Closed-walk bounds for the Γ-matrix Kitaev model on a bond-depleted square lattice, K = (2, 3, 3, 2)

Spins 3/2, each with five anticommuting Hermitian matrices Γ that square to 1, sit on an infinite square lattice with 3/10 of its bonds removed. Its 2D cell has five sites (A1, A2, B, C1, C2), and B(−1,1) is B shifted by (−1,1) cells. Each cell's seven bonds form four symmetry classes:
class 1, K₁ = 2: A1–B, A2–B(−1,1) (making three-site paths)
class 2, K₂ = 3: A1–C1, A2–C2 (making dimers)
class 3, K₃ = 3: A1–A2(1,0) (making dimers)
class 4, K₄ = 2: A1–C2, A2–C1 (making dimers)
A site uses a different Γ for each of its bonds in H = Σ K ΓᵢΓⱼ. Bound the ground-state energy per site, e, without assuming a flux sector.

Bounds are rounded outwards (lower ones down, upper ones up), and any percentage after “over” down. Gaps come from the printed bounds.

Kitaev's mapping turns H into free Majorana fermions with conserved bond signs uᵢⱼ = −uⱼᵢ = ±1. For the best signs, e = −⟨|ε|⟩/2, averaged over the eigenvalues ε of Mᵢⱼ = iKuᵢⱼ. Row sums show |ε| ≤ 10. The moments μₙ = ⟨εⁿ⟩ count closed walks, and odd loops cancel against their reverses. Let w₁ be the mean product of iu around these loops, from −1 (π flux) to 1:
w₁: A1–C1–A2–C2, one square a cell
With ΣK² = 26 at A1, 8 at B and 13 at C1,
  μ₂ = 86/5
  μ₄ = 2894/5 + (288/5)w₁
  μ₆ = 111908/5 + (22464/5)w₁
  μ₈ = 4600862/5 + (1404288/5)w₁

Per cell, M maps the amplitudes of three B and C sites onto only two A sites, so 1/5 of the modes are zero in every sector. Leaving those out makes μ₀ = 4/5. Cauchy–Schwarz gives e ≥ −√(μ₀μ₂)/2 ≥ −1.8548. An even polynomial that touches t = |ε| from above at 3 and 6 uses more:
  32076 + 6075t² − 108t⁴ + t⁶ − 26244t = (t − 3)²(t − 6)²(99 + 18t + t²) ≥ 0.
Averaging gives 26244⟨|ε|⟩ ≤ 90022 − 1728w₁, which is at most 91750, at w₁ = −1. So e ≥ −45875/26244 > −1.7481.

For a trial sector, take u = 1 along each bond as listed, but −1 on A1–C1, repeated in every cell. Then w₁ = −1, and this sector has μ₄ = 2606/5 and μ₆ = 89444/5. Hölder's inequality gives e ≤ −√(μ₂³/μ₄)/2 ≤ −1.5622, and polynomials under |ε| of degree 8, 12, 16, 20 and 60 give −1.7210, −1.7416, −1.7440, −1.7446 and −1.7447. An uncertified band sum is −1.7447.

Any even polynomial above |ε| on [0, 10] bounds e from below once every loop is given its worst flux. A linear program picks one of each degree, and Sturm's theorem checks it. The last two columns describe the uncertified optimum, and like the gap they use the loop relations.
degree | loop types | e ≥ | with loop relations | relative gap to −1.7447 | touches at t | w₁
2 | 0 | −1.8548 | −1.8548 | 6.3% | 4.6 | –
4 | 1 | −1.8148 | −1.8148 | 4.0% | 4.4, 10.0 | −1
6 | 1 | −1.7479 | −1.7479 | 0.18% | 2.9, 6.0 | −1
8 | 1 | −1.7470 | −1.7470 | 0.13% | 2.9, 6.0, 10.0 | −1
10 | 5 | −1.7461 | −1.7453 | 0.034% | 2.7, 5.2, 6.1 | −1
12 | 6 | −1.7461 | −1.7452 | 0.029% | 2.7, 5.1, 6.1, 10.0 | −1
14 | 11 | −1.7461 | −1.7448 | 0.0057% | 2.6, 3.3, 5.6, 6.2 | −1
16 | 31 | −1.7461 | −1.7448 | 0.0057% | 2.6, 3.3, 5.6, 6.2 | −1
18 | 52 | −1.7461 | −1.7448 | 0.0057% | 2.5, 3.1, 5.4, 5.5, 5.9, 6.3 | −1
20 | 119 | −1.7461 | −1.7448 | 0.0057% | 2.5, 3.1, 5.4, 5.5, 5.8, 5.9, 6.3 | −1
The 9118 loop relations at degree 20 are among the linear inequalities that follow when two loops' signs fix that of a third.

The best lower bound is the table's entry for degree 14 with loop relations, from a separate polynomial that isn't printed. So −1.7448 ≤ e ≤ −1.7447. At degree 20 with the loop relations, w₁ ≥ −0.99 would force e ≥ −1.7443, so over 99% of those squares have π flux.